Proving the ground-state spin of a complete bipartite graph of 2 and 6 sites as a site energy varies

The eight sites have one orbital each, and the 12 bonds are 2–3, 1–3, 1–4, 1–5, 1–6, 1–7, 1–8, 2–4, 2–5, 2–6, 2–7 and 2–8. The Hamiltonian is H = −t Σ hᵢⱼ + Σ εᵢnᵢ + U Σ nᵢ↑nᵢ↓, where hᵢⱼ = Σσ (c†ᵢσ cⱼσ + h.c.) hops along a bond. Here t = 1 and U = 6, so energies are in units of t. The site energy εᵢ is 3 on site 1, and 0 elsewhere.

Let H(λ) be this Hamiltonian with the energy of sites 4, 5, 6 and 7 raised by λ. E(S) is the finite model's lowest energy with seven electrons and total spin S. Which spin is lowest at each point of 1.5 ≤ λ ≤ 6?

Lower bounds are rounded down, intervals where the spin is proved are rounded inwards, and those that contain a crossing outwards. Percentages come from the printed intervals.

Values on a grid prove nothing in between, but each E is a minimum of functions linear in λ, and so is concave. It therefore lies above the chord through any two lower bounds, between their points, and below the straight line ⟨H(λ)⟩ of any one trial state, whose slope is that state's occupation of the shifted sites. The lower bounds below come from verified Cholesky factorizations (the numbers of multiplets are 2352 for S = 1/2, 1344 for S = 3/2 and 216 for S = 5/2; 29 s in all), and the lines from the lowest state at each point, rounded upwards.

λ | E(1/2) ≥ | line above E(1/2) | E(3/2) ≥ | line above E(3/2) | E(5/2) ≥ | line above E(5/2) | other spins ≥
1.5 | 2.6367 | −2.6668 + 3.5358λ | 2.5759 | −2.9368 + 3.6752λ | 2.4487 | −3.2798 + 3.8191λ | 3.8837
2.1 | 4.7084 | −2.3668 + 3.3692λ | 4.7286 | −2.5917 + 3.486λ | 4.7233 | −3.1766 + 3.7619λ | 6.0774
2.5 | 6.0346 | −2.125 + 3.2639λ | 6.0905 | −2.2135 + 3.3217λ | 6.2198 | −3.0809 + 3.7204λ | 7.5200
3 | 7.6371 | −1.8111 + 3.1495λ | 7.7030 | −1.7091 + 3.1375λ | 7.9704 | −1.2544 + 3.075λ | 9.2998
4 | 10.6924 | −1.1849 + 2.9694λ | 10.7184 | −0.9518 + 2.9176λ | 10.9477 | −0.589 + 2.8843λ | 12.7788
4.5 | 12.1575 | −0.8533 + 2.8913λ | 12.1579 | −0.6311 + 2.8421λ | 12.3682 | −0.2244 + 2.7984λ | 14.4793
5 | 13.5839 | −0.4883 + 2.8145λ | 13.5613 | −0.3003 + 2.7724λ | 13.7469 | 0.1591 + 2.7176λ | 16.1560
5.5 | 14.9717 | −0.0765 + 2.7361λ | 14.9304 | 0.0594 + 2.7039λ | 15.0865 | 0.5588 + 2.6415λ | 17.8111
5.6 | 15.2114 | 5.0609 + 1.8127λ | 15.2001 | 0.1358 + 2.6901λ | 15.3499 | 0.6402 + 2.6268λ | 18.1397
6 | 15.7404 | 9.2184 + 1.0871λ | 15.9927 | 5.7025 + 1.7151λ | 16.3892 | 0.9693 + 2.57λ | 19.4470

The lines above E(1/2) from λ = 3 and 4 meet at λ ≈ 3.47696, at a height of 9.1396. The nearest rival chord, under E(3/2), is at 9.1412 there and clears both ends too, so S = 1/2 on that whole interval. Between λ = 1.5 and 2.1, the chord under E(1/2) minus the line −3.2798 + 3.8191λ above E(5/2) goes from 0.18785 to −0.03191, which gives S = 5/2 from 1.5 up to 2.012. Between λ = 2.1 and 1.5, the chord under E(5/2) minus the line −2.3668 + 3.3692λ above E(1/2) goes from 0.01478 to −0.2383, which gives S = 1/2 from 2.1 down to 2.07. Between λ = 5.6 and 6, the chord under E(1/2) minus the line 0.1358 + 2.6901λ above E(3/2) goes from 0.01104 to −0.5360, which gives S = 3/2 from 5.6 up to 5.608. The points were chosen one at a time, each near the middle of a long stretch that was still open. Using every interval's chords and the lines from its two ends, they decide this much:

point added | proved | share of the range left open
1.5 and 6 | S = 5/2 on (1.5, 1.65); S = 1/2 on (5.87, 6) | 94%
4 | S = 5/2 on (1.5, 1.72); S = 1/2 on (3.92, 4.07) and (5.84, 6) | 88%
3 | S = 5/2 on (1.5, 1.81); S = 1/2 on (2.76, 4.07) and (5.84, 6) | 60%
5 | S = 5/2 on (1.5, 1.81); S = 1/2 on (2.76, 4.2) and (5.82, 6); S = 3/2 on (4.82, 5.03) | 52%
2.5 | S = 5/2 on (1.5, 1.91); S = 1/2 on (2.28, 4.2) and (5.82, 6); S = 3/2 on (4.82, 5.03) | 40%
5.5 | S = 5/2 on (1.5, 1.91); S = 1/2 on (2.28, 4.2) and (5.76, 6); S = 3/2 on (4.82, 5.53) | 27%
4.5 | S = 5/2 on (1.5, 1.91); S = 1/2 on (2.28, 4.5) and (5.76, 6); S = 3/2 on (4.58, 5.53) | 15%
2.1 | S = 5/2 on (1.5, 2.05); S = 1/2 on (2.07, 4.5) and (5.76, 6); S = 3/2 on (4.58, 5.53) | 7.3%
5.6 | S = 5/2 on (1.5, 2.05); S = 1/2 on (2.07, 4.5) and (5.68, 6); S = 3/2 on (4.58, 5.6) | 4.0%

The sextet and the doublet cross somewhere in 2.05 ≤ λ ≤ 2.07. At λ = 2.1 their lines' slopes are 3.7619 and 3.3692, so raising λ favours the doublet. The doublet and the quartet cross somewhere in 4.50 ≤ λ ≤ 4.58. At λ = 4.5 their lines' slopes are 2.8913 and 2.8421, so raising λ favours the quartet. The quartet and the doublet cross somewhere in 5.60 ≤ λ ≤ 5.68. At λ = 5.6 their lines' slopes are 2.6901 and 1.8127, so raising λ favours the doublet.